Raising a lower bound a few operators at a time: 8 electrons in 5 orbitals of TiH₆²⁻ with its Ti–H2, Ti–H3, Ti–H4, Ti–H5, Ti–H6 and Ti–H7 bonds stretched to 3.30 Å, with one electron removed

TiH₆²⁻, octahedral at the metal, with its Ti–H2, Ti–H3, Ti–H4, Ti–H5, Ti–H6 and Ti–H7 bonds stretched from 1.73 to 3.30 Å. We keep 8 electrons in 5 localized RHF/def2-SVP orbitals, and freeze the other 22. Filled in the mean field: 1 = σ(Ti–H2), 2 = σ(Ti–H3), 3 = σ(Ti–H4), 4 = σ(Ti–H6). Empty: 5 = σ*(H2–Ti–H3).

Let a_p and b_p remove an up and a down electron from orbital p, and E_pq = a_p†a_q + b_p†b_q. Then H = Σ h_pq E_pq + ½ Σ (pq|rs) (E_pq E_rs − δ_qr E_ps) is defined by these rounded integrals, with h_pq = h_qp and (pq|rs) = (qp|rs) = (rs|pq). Any others are set to zero. That can drop small repulsion integrals, apart from their mean field, which we add to h. With that and the rounding, this H is only a model of the active space. Energies are in millihartree.
h11 = −1271, h22 = −1271, h33 = −1322, h44 = −1322, h55 = −1352, h12 = −93, h13 = 23, h14 = 23, h15 = 121, h23 = 23, h24 = 23, h25 = 121, h34 = 21, h35 = −67, h45 = −23
(11|11) = 388, (11|22) = 129, (11|33) = 147, (11|44) = 147, (11|55) = 244, (22|22) = 388, (22|33) = 147, (22|44) = 147, (22|55) = 244, (33|33) = 388, (33|44) = 147, (33|55) = 209, (44|44) = 388, (44|55) = 182, (55|55) = 309
(12|12) = 15, (15|15) = 87, (25|25) = 87, (35|35) = 44, (45|45) = 7
(11|15) = 75, (11|23) = −9, (11|24) = −9, (11|25) = −54, (11|34) = −6, (11|35) = 25, (11|45) = 11, (22|13) = −9, (22|14) = −9, (22|15) = −54, (22|25) = 75, (22|34) = −6, (22|35) = 25, (22|45) = 11, (33|12) = 18, (33|14) = −6, (33|15) = −33, (33|24) = −6, (33|25) = −33, (33|35) = −52, (33|45) = 5, (44|12) = 18, (44|13) = −6, (44|15) = −31, (44|23) = −6, (44|25) = −31, (44|35) = 20, (44|45) = −18, (55|12) = 27, (55|13) = −15, (55|14) = −14, (55|15) = −46, (55|23) = −15, (55|24) = −14, (55|25) = −46, (55|34) = −13, (55|35) = 44, (55|45) = 19
(12|13) = −5, (12|14) = −5, (12|15) = −28, (12|23) = −5, (12|24) = −5, (12|25) = −28, (12|35) = 11, (12|45) = 4, (13|15) = 11, (13|25) = 7, (13|35) = −8, (14|15) = 10, (14|25) = 6, (14|35) = −4, (14|45) = −4, (15|23) = 7, (15|24) = 6, (15|25) = 15, (15|34) = 6, (15|35) = −20, (15|45) = −7, (23|25) = 11, (23|35) = −8, (24|25) = 10, (24|35) = −4, (24|45) = −4, (25|34) = 6, (25|35) = −20, (25|45) = −7, (34|35) = −7, (35|45) = 5

Here we take one electron away, and keep the same orbitals and geometry.

E₀ is the lowest energy of this finite-basis H for N↑ = 4 up and N↓ = 3 down electrons. Write u_p = a_p†a_p and d_p = b_p†b_p for the occupations. ⟨H⟩ is linear in the moments, the expectation values of normal-ordered products, which make up the reduced density matrices (RDMs). As H is real, we can take the state to be real, so that a product and its adjoint have the same moment. Minimizing ⟨H⟩ over all values of the moments that meet a chosen set of necessary conditions is a semidefinite program, and gives a lower bound (the variational 2-RDM method, or bootstrap).

The N-representability conditions that we impose are:
- Sum rules: ⟨(N↑ − 4)X⟩ = ⟨(N↓ − 3)X⟩ = 0, where X is 1, a_p†a_q or b_p†b_q.
- Box bounds: a product of occupations has a moment between 0 and 1, and any other moment is within ±0.5.
- ⟨A†A⟩ ≥ 0 for each single operator A that is a product of one or two creators or annihilators.
- The square O†O has ⟨O†O⟩ ≥ 0 for every real combination O of the operators in a chosen basis, so that their moment matrix ⟨A†B⟩ is positive semidefinite. It has a block for each way of changing N↑ and N↓: a†a (with b†b and 1), a†b, b†a, aa, ba, bb, a†a†, a†b†, b†b†, a, b, a† and b†. Complete blocks give the P (pair), Q (hole pair) and G (particle–hole) conditions.

This H is small enough to diagonalize, so we do that first. To make a trial state, we take the main kets of the exact lowest state, and optimize and round their amplitudes. This trial state, which we don't normalize, gives an upper bound. In its kets, pq creates the singlet pair a_p†b_q† + a_q†b_p†, pp creates a_p†b_p†, and a lone p creates a_p†.
ψ = 100|12 33 44 5⟩ + 79|11 33 44 2⟩ + 79|22 33 44 1⟩ − 49|33 44 55 1⟩ − 49|33 44 55 2⟩ − 22|11 22 44 3⟩ − 19|11 22 33 4⟩ + 16|12 44 55 3⟩ − 14|11 23 44 5⟩ − 14|13 22 44 5⟩ + 13|12 33 55 4⟩ + 9|11 25 33 4⟩ + 9|11 33 44 5⟩ + 9|15 22 33 4⟩ + 9|22 33 44 5⟩ + 8|11 44 55 3⟩ + 8|22 44 55 3⟩ − 7|11 44 55 2⟩ − 7|22 44 55 1⟩ + 6|11 33 55 4⟩ + 6|22 33 55 4⟩ + 3|11 25 44 3⟩ + 3|11 33 45 2⟩ + 3|15 22 44 3⟩ + 3|22 33 45 1⟩ − 2|11 22 35 4⟩
Its energy is U ≈ −5495.929. The orbitals hold 1.13, 1.13, 1.94, 1.97 and 0.82 electrons, each rounded separately. By the gap we mean U minus the lower bound, and by a gain or loss a rise or fall of the lower bound. We also solve with complete blocks beforehand, and use that bound and E₀ to judge our progress and decide when to stop.

We start with the operators that come nearest to annihilating ψ, those whose ⟨A†A⟩ in ψ is under 0.3 times its average over all states with this number and spin:
Block a†a: a3†a1, a3†a2, a3†a4, a3†a5, a4†a1, a4†a2, a4†a3, a4†a5, b3†b1, b3†b2, b3†b4, b3†b5, b4†b1, b4†b2, b4†b3, b4†b5, d5
Block a†b: a1†b2, a2†b1, a3†b1, a3†b2, a3†b3, a3†b4, a3†b5, a4†b1, a4†b2, a4†b3, a4†b4, a4†b5, a5†b5
Block b†a: b3†a1, b3†a2, b3†a3, b3†a4, b3†a5, b4†a1, b4†a2, b4†a3, b4†a4, b4†a5
Block ba: b5a1, b5a2
Block bb: b2b1, b5b1, b5b2
Block a†b†: all but a1†b1†, a1†b2†, a1†b5†, a2†b1†, a2†b2†, a2†b5†, a5†b1†, a5†b2† and a5†b5†
Block b†b†: all but b1†b2†, b1†b5† and b2†b5†
Block b: b5
Block a†: a3†, a4†
Block b†: b3†, b4†
The bound is then −7777.

At each step we look for single operators or small groups that would rule out the current minimizer, and shortlist them, mainly by cheap estimates that use ψ. We try each candidate by solving again, and keep the one that raises the bound most per operator. Those that we show or work through are picked afterwards: the winner, and a sample that favours large gains and violations. Choices are made before rounding, and ties or very near ties are broken arbitrarily. Gains, losses and computed bounds follow from the rounded gaps, so a very small gain or loss shows as zero. Moments, matrix entries, weights and other diagnostics are each rounded from unrounded values, so they can disagree in the last digits, or show as zero when small. Numbers are computed in floating point unless they are called proved. Proved bounds are rounded outwards, and the windows between them come from the printed numbers. By the minimizer we mean the optimal moments, taken near their analytic centre if they aren't unique.

In tables, O combines the new operators, and perhaps some already in the basis, so that its square has a negative average at the minimizer.

Steps 1 and 2, showing only what we keep:
step | gap | add | O | ⟨O†O⟩ | in ψ | gain
1 | 2281 | a5†b5† | a5†b5† + 0.7 a5†b3† + 0.6 a5†b4† | −1.9 | 0.39 | 229
2 | 2052 | a1†b1† | a1†b1† + a1†b3† | −1.5 | 0.05 | 175

The dual solution is a certificate: it writes ⟨H⟩ as the bound plus nonnegative terms, such as weighted squares. A term's slack is its value in ψ, so the slacks add up to the gap and show where the bound, or ψ, falls short. In a tight certificate, an operator's square can therefore have a large weight only if the operator nearly annihilates ψ. A certificate's split into squares isn't unique, so squares that we quote in different places can come from different splits.

Step 3. The gap is 1877. We try 30 candidates, and show 9.
(a) The minimizer has ⟨d1a1†a3⟩ = −0.5 (0.04 in ψ; coefficient 0 in ⟨H⟩), ⟨a1†b5†b1a5⟩ = −0.5 (0.00 in ψ; coefficient 174 in ⟨H⟩, counting every term with this moment), ⟨u1d1⟩ = 0.57 (0.20 in ψ), ⟨d1⟩ = 0.57, ⟨d5⟩ = 0.46, ⟨u3d1⟩ = 0.37, ⟨u5d5⟩ = 0.27 and ⟨a3†b5†b1a5⟩ = 0.18. For O = a1†b1 − 0.7 a3†b1 − 0.7 a5†b5,
⟨O†O⟩ = [⟨d1⟩ − ⟨u1d1⟩] + 0.49[⟨d1⟩ − ⟨u3d1⟩] + 0.49[⟨d5⟩ − ⟨u5d5⟩] + 1.4⟨d1a1†a3⟩ + 1.4⟨a1†b5†b1a5⟩ − 0.98⟨a3†b5†b1a5⟩ = 0.00 + 0.10 + 0.09 − 0.70 − 0.70 − 0.18 = −1.39, against 0.33 in ψ.
Adding a1†b1 would constrain ⟨a1†b5†b1a5⟩, ⟨u1b1†b2⟩, ⟨a1†b5†b1a3⟩, ⟨a1†b5†b1a4⟩ and 3 more, whose box-bound terms have slack 87 + 13 + 11 + 10 + 13 = 134. It gains 116.
(b) The minimizer has ⟨a1†a5⟩ = 0.5 (−0.19 in ψ; coefficient 242 in ⟨H⟩) and ⟨u1b1†b5⟩ = −0.5 (0.00 in ψ; coefficient 150 in ⟨H⟩). For A = a1†b1†, B = a5†b1†, C = a1†b5† and D = a5†b2†,
⟨A†A⟩ = 1 − ⟨u1⟩ − ⟨d1⟩ + ⟨u1d1⟩ = 0.01
⟨A†B⟩ = −⟨a1†a5⟩ + ⟨d1a1†a5⟩ = −1, ⟨B†B⟩ = 1 − ⟨u5⟩ − ⟨d1⟩ + ⟨u5d1⟩ = 0
⟨A†C⟩ = −⟨b1†b5⟩ + ⟨u1b1†b5⟩ = −0.82, ⟨B†C⟩ = ⟨a1†b5†b1a5⟩ = −0.5, ⟨C†C⟩ = 1 − ⟨u1⟩ − ⟨d5⟩ + ⟨u1d5⟩ = 0
⟨A†D⟩ = ⟨a1†b1†b2a5⟩ = 0.5, ⟨B†D⟩ = −⟨b1†b2⟩ + ⟨u5b1†b2⟩ = −0.63, ⟨C†D⟩ = ⟨a1†b5†b2a5⟩ = −0.05, ⟨D†D⟩ = 1 − ⟨u5⟩ − ⟨d2⟩ + ⟨u5d2⟩ = 0
So O = A + 0.9B + 0.8C + 0.1D has ⟨O†O⟩ = −3.8, against 0.15 in ψ.
Adding a1†b5†, a5†b1† and a5†b2† would constrain ⟨a1†b5†b1a5⟩, ⟨u1b1†b5⟩, ⟨d1a1†a5⟩, ⟨u5b1†b5⟩ and 36 more, whose box-bound terms have slack 87 + 77 + 54 + 33 + 346 = 597. They gain 649, and separately they gain 212, 191 and 115.
Gains from other candidates: a1†a5 and a2†a5 → 179; u5 → 48; b2†b1 → 32; d3 → 20; b5†a5 → 35; a2†b2† → 170; a5†b1† → 191.
We keep a1†b5†, a5†b1† and a5†b2†. To see why a1†b1† and a1†b5† go together, note that a1†b1†|33 44 55 2⟩ = a1†b5†|12 33 44 5⟩. These kets have amplitudes −49 and 100 in ψ, so they cancel in a1†b1† + 0.49 a1†b5†. Its square averages to 0.0025 in ψ, against 0.063 for a1†b1† alone. The new certificate has a1†b5† in the square of a1†b5† + 0.99 a1†b1† + 0.67 a5†b1† − 0.15 a5†b3† + …, with weight 130, and its cross terms with a1†b5† supply all of the coefficient 174 of ⟨a1†b5†b1a5⟩ in ⟨H⟩.

Step 4. The gap is 1228. We try 30 candidates, and show 9.
Terms with most slack, taking at most one from each block: 174(0.5 + ⟨a2†b5†b2a5⟩) has 87; 174(0.5 + ⟨a2†b2†b5a5⟩) has 69.
The off-diagonal moments that lower the minimizer's energy most, relative to ψ, are ⟨b1†b5⟩ = −0.49 (0.12 in ψ; coefficient 242 in ⟨H⟩), ⟨a2†b5†b2a5⟩ = −0.5 (0.00 in ψ; coefficient 174 in ⟨H⟩) and ⟨a1†a5⟩ = −0.50 (−0.19 in ψ; coefficient 242 in ⟨H⟩).
The minimizer has ⟨b1†b2⟩ = −0.43 (−0.11 in ψ; coefficient −186 in ⟨H⟩), ⟨b1†b4⟩ = 0.5 (0.08 in ψ; coefficient 46 in ⟨H⟩), ⟨b2†b4⟩ = 0.50 (0.08 in ψ; coefficient 46 in ⟨H⟩), ⟨d1⟩ = 0.21, ⟨d2⟩ = 0.55, ⟨d1d4⟩ = 0.20, ⟨d2d4⟩ = 0.54 and ⟨d4b1†b2⟩ = −0.43. For O = b4†b1 + b4†b2 − 0.7,
⟨O†O⟩ = [⟨d1⟩ − ⟨d1d4⟩] + [⟨d2⟩ − ⟨d2d4⟩] + 0.49 + 2[⟨b1†b2⟩ − ⟨d4b1†b2⟩] − 1.4⟨b1†b4⟩ − 1.4⟨b2†b4⟩ = 0.01 + 0.01 + 0.49 + 0.00 − 0.70 − 0.70 = −0.89, against 0.31 in ψ.
Adding the constant would constrain ⟨b1†b4⟩, whose box-bound term has slack 4. It gains 33.
Other candidates:
add | O | ⟨O†O⟩ | in ψ | gain
u1 | u1 − 0.9 b4†b1 − 0.9 b4†b2 + 0.8 a4†a2 | −1.7 | 0.50 | 33
a2†a5 | a2†a5 − 0.7 b3†b5 + 0.7 b4†b2 | −1.4 | 0.34 | 111
a2†b2 | a2†b2 − 0.7 a3†b2 − 0.7 a3†b5 | −1.4 | 0.32 | 111
a2†b5 | a2†b5 + 0.7 a2†b1 − 0.7 a4†b1 | −1.4 | 0.07 | 124
b2a1, b1a2, b2a5 | b1a2 − b2a5 + 0.8 b2a1 | −1.8 | 1.0 | 154
a2†b2† | a2†b2† + 0.9 a5†b2† | −1.7 | 0.15 | 329
a2†b5† | a2†b5† + 0.8 a1†b5† − 0.6 a5†b3† | −1.9 | 0.36 | 216
b2†b5† | b2†b5† + 0.8 b1†b3† − 0.7 b1†b4† | −1.4 | 0.39 | 23
We keep a2†b2†, which puts a pair into σ(Ti–H3).

Step 5. The gap is 899. We try 29 candidates, and show 7.
Terms with most slack: 174(0.5 + ⟨a2†b5†b2a5⟩) has 87; 126(0.5 + ⟨u2b2†b5⟩) has 62.
(a) The minimizer has ⟨a1†b2†b5a4⟩ = −0.5 (0.00 in ψ; coefficient 12 in ⟨H⟩), ⟨d2⟩ = 0.55, ⟨d5⟩ = 0.30, ⟨u1d5⟩ = 0.30 and ⟨u4d2⟩ = 0.54. For O = a1†b5 − a4†b2,
⟨O†O⟩ = [⟨d5⟩ − ⟨u1d5⟩] + [⟨d2⟩ − ⟨u4d2⟩] + 2⟨a1†b2†b5a4⟩ = 0.00 + 0.01 − 1.00 = −0.99, against 0.06 in ψ.
Adding a1†b5 would constrain ⟨u1b2†b5⟩, ⟨a1†b1†b5a2⟩, ⟨a1†b2†b5a3⟩ and ⟨a1†b2†b5a4⟩, whose box-bound terms have slack 50 + 28 + 7 + 6 = 91. It gains 80.
(b) The minimizer has ⟨a1†b2†b1a2⟩ = −0.5 (0.26 in ψ; coefficient 30 in ⟨H⟩) and ⟨d2a1†a5⟩ = 0.5 (0.01 in ψ; coefficient −108 in ⟨H⟩). For A = a1†b2†, B = a5†b2†, C = a2†b1† and D = a2†b5†,
⟨A†A⟩ = 1 − ⟨u1⟩ − ⟨d2⟩ + ⟨u1d2⟩ = 0.13
⟨A†B⟩ = −⟨a1†a5⟩ + ⟨d2a1†a5⟩ = 1.00, ⟨B†B⟩ = 1 − ⟨u5⟩ − ⟨d2⟩ + ⟨u5d2⟩ = 0.20
⟨A†C⟩ = ⟨a1†b2†b1a2⟩ = −0.5, ⟨B†C⟩ = ⟨a2†b1†b2a5⟩ = 0.5, ⟨C†C⟩ = 1 − ⟨u2⟩ − ⟨d1⟩ + ⟨u2d1⟩ = 0
⟨A†D⟩ = ⟨a1†b2†b5a2⟩ = 0.5, ⟨B†D⟩ = ⟨a2†b5†b2a5⟩ = −0.5, ⟨C†D⟩ = −⟨b1†b5⟩ + ⟨u2b1†b5⟩ = 0.53, ⟨D†D⟩ = 1 − ⟨u2⟩ − ⟨d5⟩ + ⟨u2d5⟩ = 0
So O = A − B + 0.8C − 0.8D has ⟨O†O⟩ = −5.5, against 0.33 in ψ.
Adding a1†b2†, a2†b1† and a2†b5† would constrain ⟨a2†b5†b2a5⟩, ⟨u2b2†b5⟩, ⟨u1b2†b5⟩, ⟨a1†b1†b5a2⟩ and 35 more, whose box-bound terms have slack 87 + 62 + 50 + 28 + 329 = 556. They gain 797, and separately they gain 167, 144 and 346.
Gains from other candidates: u5 → 48; a2†b3 → 37; b2a5 → 44; a2†b1† → 144; a2†b5† → 346.
We keep a2†b5†, which puts a pair into σ(Ti–H3) and σ*(H2–Ti–H3). Note that a2†b2†|33 44 55 1⟩ = a2†b5†|12 33 44 5⟩. These kets have amplitudes −49 and 100 in ψ, so they cancel in a2†b2† + 0.49 a2†b5†. Its square averages to 0.0025 in ψ, against 0.063 for a2†b2† alone. The new certificate has a2†b5† in the square of a2†b5† + 0.97 a2†b2† + 0.73 a5†b2† − 0.24 a1†b1† + …, with weight 119, and its cross terms with a2†b5† supply all of the coefficient 174 of ⟨a2†b5†b2a5⟩ in ⟨H⟩.

Step 6. The gap is 553. We try 31 candidates, and show 11.
(a) The minimizer has ⟨d2a1†a5⟩ = 0.50 (0.01 in ψ; coefficient −108 in ⟨H⟩), ⟨a1†a5⟩ = −0.48 (−0.19 in ψ; coefficient 242 in ⟨H⟩), ⟨u1⟩ = 0.86, ⟨u5⟩ = 0.41, ⟨d2⟩ = 0.55, ⟨u1d2⟩ = 0.41 and ⟨u5d2⟩ = 0.26. For O = a1†b2† − 0.9 a5†b2†,
⟨O†O⟩ = [1 − ⟨u1⟩ − ⟨d2⟩ + ⟨u1d2⟩] + 0.81[1 − ⟨u5⟩ − ⟨d2⟩ + ⟨u5d2⟩] − 1.8[⟨d2a1†a5⟩ − ⟨a1†a5⟩] = 0.00 + 0.24 − 1.76 = −1.52, against 0.09 in ψ.
Adding a1†b2† would constrain ⟨a1†b2†b5a2⟩, ⟨a1†b2†b5a5⟩, ⟨a1†b2†b1a5⟩, ⟨a1†b2†b5a3⟩ and 8 more, whose box-bound terms have slack 21 + 18 + 17 + 7 + 39 = 102. It gains 205.
(b) The minimizer has ⟨d1a2†a5⟩ = 0.50 (0.01 in ψ; coefficient −108 in ⟨H⟩), ⟨a2†a5⟩ = −0.48 (−0.19 in ψ; coefficient 242 in ⟨H⟩), ⟨u2⟩ = 0.86, ⟨d1⟩ = 0.55, ⟨u2d1⟩ = 0.41 and ⟨u5d1⟩ = 0.26. For O = a2†b1† − 0.9 a5†b1†,
⟨O†O⟩ = [1 − ⟨u2⟩ − ⟨d1⟩ + ⟨u2d1⟩] + 0.81[1 − ⟨u5⟩ − ⟨d1⟩ + ⟨u5d1⟩] − 1.8[⟨d1a2†a5⟩ − ⟨a2†a5⟩] = 0.00 + 0.24 − 1.76 = −1.52, against 0.09 in ψ.
Adding a2†b1† would constrain ⟨a1†b5†b1a2⟩, ⟨a2†b1†b5a5⟩, ⟨a2†b1†b2a5⟩, ⟨a2†b1†b5a3⟩ and 8 more, whose box-bound terms have slack 21 + 18 + 17 + 7 + 39 = 102. It gains 205.
(c) The minimizer has ⟨a1†b2†b1a2⟩ = −0.5 (0.26 in ψ; coefficient 30 in ⟨H⟩), ⟨a2†b1†b2a5⟩ = 0.5 (0.20 in ψ; coefficient −56 in ⟨H⟩), ⟨d1a1†a5⟩ = −0.5 (−0.21 in ψ; coefficient 150 in ⟨H⟩), ⟨u1d1⟩ = 0.48 and ⟨u2d2⟩ = 0.48. For O = a1†b1 − a2†b2 − 0.9 a5†b1,
⟨O†O⟩ = [⟨d1⟩ − ⟨u1d1⟩] + [⟨d2⟩ − ⟨u2d2⟩] + 0.81[⟨d1⟩ − ⟨u5d1⟩] + 2⟨a1†b2†b1a2⟩ + 1.8⟨d1a1†a5⟩ − 1.8⟨a2†b1†b2a5⟩ = 0.07 + 0.07 + 0.23 − 1.00 − 0.90 − 0.90 = −2.43, against 0.45 in ψ.
Adding a1†b1, a2†b2 and a5†b1 would constrain ⟨d1a1†a5⟩, ⟨a1†b2†b1a2⟩, ⟨a2†b1†b2a5⟩, ⟨u5b1†b5⟩ and 4 more, whose box-bound terms have slack 26 + 23 + 17 + 14 + 21 = 101. They gain 111, and separately they gain 11, 11 and 6.
Gains from other candidates: a1†a2 → 25; a2†a1 → 25; u3 → 18; u4 → 18; u5 → 40; a1†b5 → 56; a2†b5 → 56; b5a5 → 35.
We keep a1†b2†, which puts a pair into σ(Ti–H2) and σ(Ti–H3). Note that a5†b2†|11 33 44 2⟩ = a1†b2†|12 33 44 5⟩. These kets have amplitudes 79 and 100 in ψ, so they cancel in a5†b2† − 0.79 a1†b2†. Its square averages to 0.040 in ψ, against 0.15 for a5†b2† alone. The new certificate has a1†b2† in the square of a1†b5† + 0.91 a5†b2† + 0.82 a2†b5† − 0.77 a1†b2† + …, with weight 44, and its cross terms with a1†b2† supply −62 of the coefficient −108 of ⟨d2a1†a5⟩ in ⟨H⟩.

Step 7. The gap is 348. We try 31 candidates, and show 9.
Terms with most slack: 85(0.5 + ⟨d2a2†a5⟩) has 25; 39(0.5 + ⟨u5b1†b5⟩) has 24.
(a) The minimizer has ⟨a2†b1†b4a5⟩ = −0.5 (−0.04 in ψ; coefficient 12 in ⟨H⟩), ⟨u5b1†b4⟩ = 0.48 (0.04 in ψ; coefficient −28 in ⟨H⟩), ⟨u5⟩ = 0.47 (0.67 in ψ), ⟨u2⟩ = 0.92, ⟨u2d4⟩ = 0.90, ⟨u5d1⟩ = 0.35, ⟨u5d4⟩ = 0.46, ⟨a2†a5⟩ = −0.39 and ⟨d4a2†a5⟩ = −0.38. For O = b1†a5 − 0.8 b4†a2 + 0.7 b4†a5,
⟨O†O⟩ = [⟨u5⟩ − ⟨u5d1⟩] + 0.64[⟨u2⟩ − ⟨u2d4⟩] + 0.49[⟨u5⟩ − ⟨u5d4⟩] + 1.6⟨a2†b1†b4a5⟩ − 1.4⟨u5b1†b4⟩ − 1.12[⟨a2†a5⟩ − ⟨d4a2†a5⟩] = 0.12 + 0.01 + 0.00 − 0.80 − 0.67 + 0.01 = −1.33, against 0.29 in ψ.
Adding b1†a5 would constrain ⟨a2†b1†b3a5⟩ and ⟨a2†b1†b4a5⟩, whose box-bound terms have slack 6 + 6 = 12. It gains 23.
(b) The minimizer has ⟨d1a2†a5⟩ = 0.5 (0.01 in ψ; coefficient −108 in ⟨H⟩) and ⟨d1⟩ = 0.80 (0.46 in ψ). For A = a2†b1†, B = a5†b1† and C = a2†b5†,
⟨A†A⟩ = 1 − ⟨u2⟩ − ⟨d1⟩ + ⟨u2d1⟩ = 0
⟨A†B⟩ = −⟨a2†a5⟩ + ⟨d1a2†a5⟩ = 0.89, ⟨B†B⟩ = 1 − ⟨u5⟩ − ⟨d1⟩ + ⟨u5d1⟩ = 0.08
⟨A†C⟩ = −⟨b1†b5⟩ + ⟨u2b1†b5⟩ = 0.70, ⟨B†C⟩ = ⟨a2†b5†b1a5⟩ = −0.01, ⟨C†C⟩ = 1 − ⟨u2⟩ − ⟨d5⟩ + ⟨u2d5⟩ = 0.08
So O = A − 0.8B − 0.6C has ⟨O†O⟩ = −2.2, against 0.19 in ψ.
Adding a2†b1† would constrain ⟨a1†b2†b1a2⟩, ⟨a1†b5†b1a2⟩, ⟨d1a2†a5⟩, ⟨a2†b1†b5a5⟩ and 9 more, whose box-bound terms have slack 23 + 21 + 19 + 18 + 62 = 143. It gains 246.
Gains from other candidates: a2†a1 → 28; a2†a5 → 37; b1†b2 → 27; b1†b3 → 10; a2†b2 → 21; a2†b5 → 62; b1a2, b1a5 and b2a5 → 68.
We keep a2†b1†, which puts a pair into σ(Ti–H2) and σ(Ti–H3). The new certificate has a2†b1† in the square of a2†b1† − 0.6 a2†b5† − 0.55 a5†b1† − 0.5 a1†b5† + …, with weight 56, and its cross terms with a2†b1† supply −68 of the coefficient −108 of ⟨u2b1†b5⟩ in ⟨H⟩.

Step 8. The gap is 102.2. We try 31 candidates, and show 11.
Terms with most slack: the square of a1†b2† + a2†b1† + 0.57 a1†b5† + 0.57 a2†b5† + … with weight 8.7 has 20; 18(0.5 − ⟨u1a2†a3⟩) has 8; 18(0.5 − ⟨u2a1†a3⟩) has 8.
(a) The minimizer has ⟨u2a1†a4⟩ = −0.5 (0.01 in ψ; coefficient −8 in ⟨H⟩), ⟨a1†a5†a4a2⟩ = 0.5 (0.00 in ψ; coefficient −4 in ⟨H⟩), ⟨u1u2⟩ = 0.77 (0.34 in ψ), ⟨u2⟩ = 0.89, ⟨u5⟩ = 0.25, ⟨u2u4⟩ = 0.88, ⟨u4u5⟩ = 0.25, ⟨a2†a5⟩ = 0.09 and ⟨u4a2†a5⟩ = 0.09. For O = a1†a2 − 0.8 a4†a2 − 0.8 a4†a5,
⟨O†O⟩ = [⟨u2⟩ − ⟨u1u2⟩] + 0.64[⟨u2⟩ − ⟨u2u4⟩] + 0.64[⟨u5⟩ − ⟨u4u5⟩] + 1.6⟨u2a1†a4⟩ − 1.6⟨a1†a5†a4a2⟩ + 1.28[⟨a2†a5⟩ − ⟨u4a2†a5⟩] = 0.12 + 0.01 + 0.00 − 0.80 − 0.80 + 0.00 = −1.47, against 0.34 in ψ.
Adding a1†a2 would constrain ⟨u2a1†a3⟩, ⟨a1†a5†a3a2⟩, ⟨a1†a5†a4a2⟩ and ⟨u2a1†a4⟩, whose box-bound terms have slack 8 + 4 + 2 + 1 = 15. It gains 17.4.
(b) The minimizer has ⟨u5a1†a4⟩ = 0.5 (0.01 in ψ; coefficient −14 in ⟨H⟩), ⟨u5a2†a4⟩ = 0.5 (0.01 in ψ; coefficient −14 in ⟨H⟩), ⟨u1⟩ = 0.89, ⟨u1u4⟩ = 0.88, ⟨a1†a2⟩ = 0.05 and ⟨u4a1†a2⟩ = 0.05. For O = u5 − 0.8 a4†a1 − 0.8 a4†a2,
⟨O†O⟩ = ⟨u5⟩ + 0.64[⟨u1⟩ − ⟨u1u4⟩] + 0.64[⟨u2⟩ − ⟨u2u4⟩] − 1.6⟨u5a1†a4⟩ − 1.6⟨u5a2†a4⟩ + 1.28[⟨a1†a2⟩ − ⟨u4a1†a2⟩] = 0.25 + 0.01 + 0.01 − 0.80 − 0.80 + 0.00 = −1.33, against 0.65 in ψ.
Adding u5 would constrain ⟨u5a1†a4⟩ and ⟨u5a2†a4⟩, whose box-bound terms have slack 2 + 2 = 4. It gains 21.2.
(c) The minimizer has ⟨b1†b5†b4b3⟩ = −0.5 (0.00 in ψ; coefficient 8 in ⟨H⟩), ⟨d1d5⟩ = 0.01 and ⟨d3d4⟩ = 0.89. For O = b5b1 + 0.5 b4b3,
⟨O†O⟩ = ⟨d1d5⟩ + 0.25⟨d3d4⟩ + ⟨b1†b5†b4b3⟩ = 0.01 + 0.22 − 0.50 = −0.27, against 0.24 in ψ.
Adding b4b3 would constrain ⟨b1†b5†b4b3⟩ and ⟨b2†b5†b4b3⟩, whose box-bound terms have slack 4 + 4 = 8. It gains 6.6.
Gains from other candidates: a2†a1 → 17.4; a2†a5 → 11.6; a5†a3 → 8.5; a1†a2† and a1†a3† → 8.9; a2†a5†, a3†a4† and a3†a5† → 13.1; a2†a5† and a3†a5† → 8.9; b1†b5† → 9.9; b2†b5† → 9.9.
We keep u5, which counts the up electrons in σ*(H2–Ti–H3).

Step 9. The gap is 81.0. We try 30 candidates, and show 7.
add | O | ⟨O†O⟩ | in ψ | gain
a2†a3 | a4†a5 + 0.9 a2†a3 | −0.81 | 0.27 | 4.6
b2†b1 | b4†b5 − 0.7 b2†b1 | −0.48 | 0.23 | 6.2
b2†b4 | b3†b5 − 0.7 b2†b4 | −0.46 | 0.27 | 4.2
b5†b3 | b4†b1 + b4†b2 − 0.8 b5†b3 | −1.0 | 0.56 | 8.1
a1†a5†, a2†a3†, a3†a4† | a1†a5† + 0.7 a2†a3† + 0.7 a3†a4† | −1.4 | 0 | 8.0
b1†b5† | b1†b5† + 0.9 b2†b3† − 0.9 b2†b4† | −1.4 | 0.39 | 10.0
b2†b5† | b2†b5† + 0.9 b1†b3† − 0.9 b1†b4† | −1.4 | 0.39 | 10.0
We keep b1†b5†, which puts a pair into σ(Ti–H2) and σ*(H2–Ti–H3).

Step 10. The gap is 71.0. We try 30 candidates, and show 13.
(a) The minimizer has ⟨a1†a5†a3a2⟩ = −0.5 (0.00 in ψ; coefficient 8 in ⟨H⟩), ⟨u1⟩ = 0.88, ⟨u2⟩ = 0.89, ⟨u3⟩ = 0.95, ⟨u5⟩ = 0.28, ⟨u1u5⟩ = 0.16 and ⟨u2u3⟩ = 0.84. For O = a1†a5† + a2†a3†,
⟨O†O⟩ = [1 − ⟨u1⟩ − ⟨u5⟩ + ⟨u1u5⟩] + [1 − ⟨u2⟩ − ⟨u3⟩ + ⟨u2u3⟩] + 2⟨a1†a5†a3a2⟩ = 0.00 + 0.00 − 1.00 = −1.00, against 0 in ψ.
Adding a1†a5† and a2†a3† would constrain ⟨a1†a5†a3a2⟩, whose box-bound term has slack 4. They gain 4.0.
(b) The minimizer has ⟨b1†b4†b5b2⟩ = 0.5 (−0.01 in ψ; coefficient −4 in ⟨H⟩) and ⟨b1†b3†b5b2⟩ = −0.5 (−0.01 in ψ; coefficient 8 in ⟨H⟩). For A = b2†b5†, B = b1†b3† and C = b1†b4†,
⟨A†A⟩ = 1 − ⟨d2⟩ − ⟨d5⟩ + ⟨d2d5⟩ = 0.39
⟨A†B⟩ = ⟨b1†b3†b5b2⟩ = −0.5, ⟨B†B⟩ = 1 − ⟨d1⟩ − ⟨d3⟩ + ⟨d1d3⟩ = 0.00
⟨A†C⟩ = ⟨b1†b4†b5b2⟩ = 0.5, ⟨B†C⟩ = −⟨b3†b4⟩ + ⟨d1b3†b4⟩ = 0.00, ⟨C†C⟩ = 1 − ⟨d1⟩ − ⟨d4⟩ + ⟨d1d4⟩ = 0.00
So O = A + 0.9B − 0.9C has ⟨O†O⟩ = −1.4, against 0.39 in ψ.
Adding b2†b5† would constrain ⟨b2†b5†b4b3⟩, ⟨b1†b3†b5b2⟩ and ⟨b1†b4†b5b2⟩, whose box-bound terms have slack 4 + 4 + 2 = 10. It gains 10.8.
Gains from other candidates: a1†a2, a2†a1 and a5†a3 → 22.1; a2†a1 → 7.0; a2†a3 → 4.5; b2†b1 → 5.9; b5†b3 → 4.1; a5†b2 → 1.7; b1a2 → 1.0; b3b1 → 4.0; b3b1, b4b1 and b4b3 → 9.1; b4b3 → 3.0; a1†a5†, a2†a3† and a3†a4† → 8.0.
We keep b2†b5†, which puts a pair into σ(Ti–H3) and σ*(H2–Ti–H3). The new certificate has b2†b5† in the square of b1†b3† + b3†b4† + 0.93 b2†b3† + 0.38 b2†b5† + …, with weight 11, and its cross terms with b2†b5† supply all of the coefficient 8 of ⟨b2†b5†b4b3⟩ in ⟨H⟩.

Step 11. The gap is 60.2. We try 30 candidates, and show 13.
Slack in each block or other part of the certificate, leaving out any that rounds to zero: box bounds 20, single operators 5, a†a 4, a†b† 29, b†b† 2.
Terms with most slack: the square of a1†b2† + a2†b1† + 0.68 a3†b5† + 0.64 a1†b5† + … with weight 6.6 has 16; 8.0(0.5 + ⟨a1†a5†a3a2⟩) has 4.0.
(a) The minimizer has ⟨a1†a5†a4a3⟩ = −0.5 (0.00 in ψ; coefficient 8 in ⟨H⟩), ⟨u1u4⟩ = 0.88 (0.67 in ψ), ⟨u1⟩ = 0.88, ⟨u3⟩ = 0.95 and ⟨u3u5⟩ = 0.25. For O = a4†a1 − 0.5 a5†a3,
⟨O†O⟩ = [⟨u1⟩ − ⟨u1u4⟩] + 0.25[⟨u3⟩ − ⟨u3u5⟩] + ⟨a1†a5†a4a3⟩ = 0.00 + 0.18 − 0.50 = −0.32, against 0.083 in ψ.
Adding a5†a3 gains 8.4.
(b) The minimizer has ⟨b1†b5⟩ = −0.40 (0.12 in ψ; coefficient 242 in ⟨H⟩), ⟨d1⟩ = 0.54, ⟨d5⟩ = 0.03, ⟨u5d1⟩ = 0.17, ⟨u5d5⟩ = 0.01 and ⟨u5b1†b5⟩ = −0.03. For O = a5†b5 + 0.6 a5†b1,
⟨O†O⟩ = [⟨d5⟩ − ⟨u5d5⟩] + 0.36[⟨d1⟩ − ⟨u5d1⟩] + 1.2[⟨b1†b5⟩ − ⟨u5b1†b5⟩] = 0.02 + 0.13 − 0.44 = −0.29, against 0.060 in ψ.
Adding a5†b1 gains 1.8.
Gains from other candidates: a1†a2 → 6.9; a1†a2, a2†a1 and a5†a4 → 20.5; a1†a3 → 4.4; a2†a1 → 6.9; a5†a1 → 5.9; a5†a4 → 7.0; a1†b1 → 2.3; b1a1 → 1.2; b1a5 → 0.7; b1†b2† → 4.9; b1 → 0.7.
We keep a5†a3, which moves an electron from σ(Ti–H4) to σ*(H2–Ti–H3).

Step 12. The gap is 51.8. We try 30 candidates, and show 7.
add | O | ⟨O†O⟩ | in ψ | gain
a1†a2 | a4†a5 − 0.9 a1†a2 | −0.80 | 0.27 | 9.9
a2†a1 | a4†a5 − 0.9 a2†a1 | −0.80 | 0.27 | 9.9
a5†b1, a5†b2 | a5†b5 + 0.6 a5†b1 + 0.6 a5†b2 | −0.76 | 0.007 | 7.9
a5†b3 | a3†b5 + 0.9 a5†b5 + 0.8 a3†b1 + 0.8 a3†b2 − 0.4 a5†b3 | −0.11 | 0.040 | 1.2
b1a5 | b5a1 + 0.6 b1a5 | −0.093 | 0.18 | 0.8
a1†a5†, a2†a3† | a1†a5† + a2†a3† | −1.0 | 0 | 4.0
b1†b2† | b1†b2† − 0.6 b1†b5† | −0.36 | 0.42 | 5.1
We keep a1†a2, which moves an electron from σ(Ti–H3) to σ(Ti–H2).

Step 13. The gap is 41.9. We try 29 candidates, and show 9.
Terms with most slack: the square of a2†b1† + 0.68 a1†b5† + 0.54 a1†b2† − 0.49 a2†b3† + … with weight 11 has 17.
(a) The minimizer has ⟨b2†b5⟩ = −0.46 (0.12 in ψ; coefficient 242 in ⟨H⟩), ⟨d1⟩ = 0.54, ⟨d2⟩ = 0.52, ⟨d5⟩ = 0.03, ⟨d1d2⟩ = 0.06, ⟨d1d5⟩ = 0.02 and ⟨d1b2†b5⟩ = 0.02. For O = b1†b2† − 0.6 b1†b5†,
⟨O†O⟩ = [1 − ⟨d1⟩ − ⟨d2⟩ + ⟨d1d2⟩] + 0.36[1 − ⟨d1⟩ − ⟨d5⟩ + ⟨d1d5⟩] − 1.2[⟨d1b2†b5⟩ − ⟨b2†b5⟩] = 0.00 + 0.16 − 0.58 = −0.42, against 0.42 in ψ.
Adding b1†b2† gains 5.2.
(b) The minimizer has ⟨a1†a4†a5a2⟩ = 0.5 (0.00 in ψ; coefficient −4 in ⟨H⟩). For A = a2†a5†, B = a1†a4† and C = a1†a3†,
⟨A†A⟩ = 1 − ⟨u2⟩ − ⟨u5⟩ + ⟨u2u5⟩ = 0
⟨A†B⟩ = ⟨a1†a4†a5a2⟩ = 0.5, ⟨B†B⟩ = 1 − ⟨u1⟩ − ⟨u4⟩ + ⟨u1u4⟩ = 0
⟨A†C⟩ = ⟨a1†a3†a5a2⟩ = −0.22, ⟨B†C⟩ = −⟨a3†a4⟩ + ⟨u1a3†a4⟩ = 0.00, ⟨C†C⟩ = 1 − ⟨u1⟩ − ⟨u3⟩ + ⟨u1u3⟩ = 0
So O = A − 0.9B + 0.4C has ⟨O†O⟩ = −1.1, against 0 in ψ.
Adding a1†a3†, a1†a4† and a2†a5† gains 2.8.
Gains from other candidates: a2†a1 → 3.5; a2†a5 → 0.6; a2†b2 → 2.1; a5†b1 and a5†b2 → 7.7; b1a1 → 1.3; a1†a4† and a2†a5† → 2.0; b2 → 0.9.
We keep b1†b2†, which puts a pair into σ(Ti–H2) and σ(Ti–H3).

Step 14. The gap is 36.7. We try 29 candidates, and show 10.
(a) The minimizer has ⟨a1†a4†a5a2⟩ = 0.5 (0.00 in ψ; coefficient −4 in ⟨H⟩), ⟨u2u4⟩ = 0.87 (0.67 in ψ), ⟨u1⟩ = 0.81, ⟨u2⟩ = 0.88 and ⟨u1u5⟩ = 0.16. For O = a4†a2 + 0.5 a5†a1,
⟨O†O⟩ = [⟨u2⟩ − ⟨u2u4⟩] + 0.25[⟨u1⟩ − ⟨u1u5⟩] − ⟨a1†a4†a5a2⟩ = 0.01 + 0.16 − 0.50 = −0.33, against 0.083 in ψ.
Adding a5†a1 gains 3.8.
(b) The minimizer has ⟨u5⟩ = 0.35 (0.67 in ψ), ⟨u1u2⟩ = 0.69 (0.34 in ψ) and ⟨u4u5⟩ = 0.35. For O = a4†a5 − 0.9 a2†a1,
⟨O†O⟩ = [⟨u5⟩ − ⟨u4u5⟩] + 0.81[⟨u1⟩ − ⟨u1u2⟩] − 1.8⟨a1†a4†a5a2⟩ = 0.00 + 0.10 − 0.90 = −0.80, against 0.27 in ψ.
Adding a2†a1 gains 4.3.
(c) The minimizer has ⟨a1†b5†b1a5⟩ = −0.17 (0.00 in ψ; coefficient 174 in ⟨H⟩), ⟨u1d1⟩ = 0.41 (0.20 in ψ), ⟨d5⟩ = 0.06 (0.15 in ψ), ⟨d1⟩ = 0.49 and ⟨u5d5⟩ = 0.01. For O = a5†b5 − 0.9 a1†b1,
⟨O†O⟩ = [⟨d5⟩ − ⟨u5d5⟩] + 0.81[⟨d1⟩ − ⟨u1d1⟩] + 1.8⟨a1†b5†b1a5⟩ = 0.05 + 0.06 − 0.31 = −0.20, against 0.22 in ψ.
Adding a1†b1 gains 3.2.
Gains from other candidates: a1†a5 → 1.3; b2†b5 → 0.9; a1†b1, a2†b2 and a5†b1 → 8.9; a1†b5 → 1.7; b1a5 → 1.1; b2a5 → 0.5; a1†a4† and a2†a5† → 2.0.
We keep a2†a1, which moves an electron from σ(Ti–H2) to σ(Ti–H3). The new certificate has a2†a1 in the square of a3†a1 + 0.68 a2†a1 − 0.52 b3†b5 + 0.49 a3†a5 + …, with weight 12.

Step 15. The gap is 32.4. We try 30 candidates, and show 9.
Slack by part: single operators 3.2, a†a 5.3, a†b 0.3, a†b† 15.8, b†b† 7.8.
add | O | ⟨O†O⟩ | in ψ | gain
a1†a5, a5†a1, b1†b5 | b1†b5 + 0.6 a1†a5 + 0.3 a5†a1 | −0.18 | 0.22 | 4.6
b1†b5 | b1†b5 − b3†b5 + 0.5 a2†a1 − 0.3 u5 | −0.047 | 0.22 | 1.0
b2†b1 | a3†a5 + 0.4 a1†a2 − 0.4 b3†b5 + 0.3 a2†a1 − 0.3 a3†a4 − 0.2 b2†b1 | −0.0067 | 0.11 | 0.3
a1†b1 | a1†b1 − a5†b5 | −0.23 | 0.27 | 2.5
a1†b1, a2†b2 | a5†b5 − 0.7 a1†b1 − 0.7 a2†b2 | −0.39 | 0.018 | 6.6
a1†b1, a2†b2, a5†b1, a5†b2 | a5†b5 − 0.7 a1†b1 − 0.7 a2†b2 + 0.3 a5†b1 + 0.3 a5†b2 | −0.57 | 0.006 | 15.1
a1†b1, a2†b2, a5†b2 | a5†b5 − 0.8 a2†b2 − 0.6 a1†b1 + 0.4 a5†b2 | −0.51 | 0.013 | 7.9
a2†b2 | a2†b2 − a5†b5 | −0.23 | 0.27 | 2.5
b1a1, b2a2, b5a5 | b5a5 + 0.3 b1a1 + 0.3 b2a2 | −0.17 | 0.059 | 9.7
We keep a1†b1, a2†b2, a5†b1 and a5†b2. Note that a5†b1|11 33 44 2⟩ = a1†b1|12 33 44 5⟩. These kets have amplitudes 79 and 100 in ψ, so they cancel in a5†b1 − 0.79 a1†b1. Its square averages to 0.0081 in ψ, against 0.18 for a5†b1 alone. The new certificate has a1†b1 in the square of a5†b5 − 0.9 a1†b1 + 0.58 a5†b1 − 0.32 a2†b2 + …, with weight 25, and its cross terms with a1†b1 supply 46 of the coefficient 174 of ⟨a1†b5†b1a5⟩ in ⟨H⟩.

Step 16. The gap is 17.31. We try 30 candidates, and show 6.
Terms with most slack: the square of a5†b5† + 0.85 a1†b1† + 0.85 a2†b2† + 0.6 a3†b3† + … with weight 54 has 3.4; the square of b1†b2† − 0.2 b1†b3† + 0.2 b2†b3† − 0.13 b1†b5† + … with weight 11 has 2.7; the square of a1†b5 with weight 26 has 1.9.
add | O | ⟨O†O⟩ | in ψ | gain
b5†b1 | a3†a1 − 0.5 d5 + 0.3 a2†a1 − 0.3 b3†b5 − 0.1 b5†b1 | −0.0047 | 0.054 | 0.14
a1†b5 | a1†b5 + 0.8 a5†b5 | −0.17 | 0.076 | 3.66
a2†b5 | a2†b5 + 0.8 a5†b5 | −0.17 | 0.076 | 3.66
a5†b3 | a3†b5 + a4†b5 − 0.2 a5†b3 + 0.15 a5†b1 + 0.1 a5†b2 | −0.0084 | 0.0029 | 0.25
b5a5 | b5a5 − 0.8 b5a1 | −0.14 | 0.20 | 2.59
a1†a2†, a2†a3† | a1†a2† + a2†a3† | −0.075 | 0 | 0.37
We keep a1†b5, which moves an electron from σ*(H2–Ti–H3) to σ(Ti–H2) and flips its spin. Note that a1†b5|33 44 55 2⟩ = −a1†b1|12 33 44 5⟩. These kets have amplitudes −49 and 100 in ψ, so they cancel in a1†b5 − 0.49 a1†b1. Its square averages to 0.013 in ψ, against 0.072 for a1†b5 alone. The new certificate has a1†b5 in the square of a1†b5 + 0.48 a4†b5 + 0.26 a4†b1 − 0.24 a1†b1 + 0.22 a5†b5 + …, with weight 32, and its cross terms with a1†b5 supply −14 of the coefficient −92 of ⟨d5a1†a5⟩ in ⟨H⟩.

Step 17. The gap is 13.65. We try 30 candidates, and show 9.
add | O | ⟨O†O⟩ | in ψ | gain
u2, a5†a2, b2†b5 | b2†b5 − 0.6 b3†b5 + 0.4 a5†a2 − 0.4 u5 + 0.2 u2 | −0.21 | 0.15 | 2.61
d1 | a3†a5 + 0.3 a1†a2 + 0.25 d1 + 0.2 a2†a1 − 0.2 u5 − 0.1 b3†b2 | −0.0058 | 0.078 | 0.20
b1†b5 | a3†a5 − 0.9 b1†b5 + 0.5 a1†a2 − 0.4 b3†b2 | −0.039 | 0.094 | 0.57
b2†b5 | b2†b5 − b3†b5 − 0.5 u5 | −0.051 | 0.16 | 0.77
a1†b4 | a3†b5 + 0.8 a1†b2 − 0.7 a5†b5 + 0.4 a3†b3 + 0.3 a2†b1 − 0.2 a1†b4 | −0.0044 | 0.015 | 0.13
a2†b5 | a2†b5 + 0.8 a5†b5 | −0.20 | 0.076 | 6.00
a5†b3 | a1†b5 − 0.8 a3†b5 − 0.6 a5†b1 + 0.3 a5†b3 | −0.038 | 0.010 | 0.57
b2a5, b3a5, b5a5 | b5a5 − 0.6 b5a2 − 0.5 b2a5 + 0.3 b3a5 | −0.27 | 0.11 | 2.19
b5a5 | b5a5 − 0.8 b5a2 | −0.14 | 0.20 | 0.57
We keep a2†b5, which moves an electron from σ*(H2–Ti–H3) to σ(Ti–H3) and flips its spin. The new certificate has a2†b5 in the square of a2†b5 − 0.38 a5†b2 + 0.3 a4†b5 + 0.19 a3†b5 + …, with weight 40, and its cross terms with a2†b5 supply 30 of the coefficient 174 of ⟨a2†b2†b5a5⟩ in ⟨H⟩.

With 22 operators added, the bound is −5503.58 and the gap is 7.65. We stop here to keep the program small.

Gains from completing one block: a†a → 6.95; a†b → 2.80; b†a → 0.00; aa → 0.00; ba → 0.41; bb → 0.00; a†a† → 2.25.
Completing every block, which gives all of P, Q and G, would leave a gap of 0.213. Adding the T1 and T2 conditions as well, ⟨O†O + OO†⟩ ≥ 0 for every cubic O, would leave 0.116.

To see which of the first 16 choices still matter, we take each out of the final basis in turn:
operators | gain when added | loss if removed now
a5†b5† | 229 | 154.2
a1†b1† | 175 | 213.8
a1†b5†, a5†b1†, a5†b2† | 649 | 319
a2†b2† | 329 | 213.8
a2†b5† | 346 | 102.7
a1†b2† | 205 | 35.8
a2†b1† | 246 | 35.8
u5 | 21.2 | 1.28
b1†b5† | 10.0 | 11.30
b2†b5† | 10.8 | 11.30
a5†a3 | 8.4 | 8.23
a1†a2 | 9.9 | 4.51
b1†b2† | 5.2 | 0.08
a2†a1 | 4.3 | 4.51
a1†b1, a2†b2, a5†b1, a5†b2 | 15.1 | 21.92
a1†b5 | 3.66 | 6.00

Call an orbital full if it holds over 1.5 electrons in ψ, empty if under 0.5, and otherwise half-full. This is what the bound loses when a whole class of operators is taken out of the basis, leaving aside the constant and any linear operators:
takes electrons from | puts them into | operators | loss
half-full | half-full | 13 | 67.0
half-full | full | 24 | 95.3
full | full | 12 | 29.0
full | half-full | 1 | 8.23
half-full, half-full | – | 5 | 0.00
– | half-full, half-full | 12 | 909
– | full, half-full | 18 | 463
– | full, full | 5 | 124.5

A cheaper search takes the candidate with the highest score per operator at each step, without trying the others. Let −v be the lowest eigenvalue that the candidate's block would have at the minimizer, and s the average in ψ of that eigenvector's square. From the same start, each score picks up to 13 operators, and stops sooner if it finds no candidate that fits. These are its picks, and the gap after each:
By the violation v: a5†b5† → 2052; a1†b1† → 1877; a5†b1† → 1686; a1†b5† → 1397; a2†b5† → 1263; a2†b2† → 909; a5†b2† → 553; a1†b2† → 348; a2†b1† → 102.2; a1†a2 → 84.8; a2†a1 → 67.3; b1†b5† → 57.4; b2†b5† → 46.9.
By the relative violation v/(v + s): a1†b1† → 2193; a2†b2† → 2105; a5†b1† → 1881; a1†b5 → 1825; a2†b5† → 1603; a5†b1 → 1425; a1†b1 → 1245; a2†b5 → 1059; a1†b2† → 969; a5†b2† → 720; a5†b5† → 339; a1†b5† → 234.5; a5†b2 → 208.5.
By their product v²/(v + s): a5†b5† → 2052; a1†b1† → 1877; a5†b1† → 1686; a1†b5† → 1397; a2†b2† → 1172; a5†b2† → 899; a2†b5† → 553; a1†b2† → 348; a2†b1† → 102.2; a1†a2 → 84.8; a2†a1 → 67.3; b1†b5† → 57.4; b2†b5† → 46.9.
The search above left 51.8 after 13 operators.

The sum-of-squares certificate for the conditions that we chose, rounded to rational numbers and verified in exact arithmetic, proves E₀ ≥ −5503.59. These are some of its main squares:
weight | operator | slack
293 | a2†b2† + 0.31 a5†b2† + 0.31 a2†b5† + 0.25 a5†b5† + … | 0.02
292 | a1†b1† + 0.32 a5†b1† + 0.31 a1†b5† + 0.23 a5†b5† + … | 0.01
288 | a3†b3† − 0.22 a5†b3† − 0.21 a3†b5† + 0.14 a5†b5† + … | 0.2
42 | a5†b5 − 0.47 a3†b3 − 0.45 a1†b1 − 0.45 a2†b2 + … | 0.1
35 | a1†b5 − 0.49 a5†b1 + 0.12 a3†b1 − 0.07 a2†b1 + … | 0.4
35 | a2†b5 − 0.49 a5†b2 + 0.12 a3†b2 + 0.08 a3†b3 + … | 0.4
Since a3†b3† puts an electron into the nearly full σ(Ti–H4), it nearly annihilates ψ, and its square averages to only 0.0024 there.

With the trial state, we have proved −5503.59 ≤ E₀ ≤ −5495.92, a window of 7.67. Our earlier diagonalization gave E₀ ≈ −5496.05, so the lower bound is off by 7.54 and the upper by 0.13.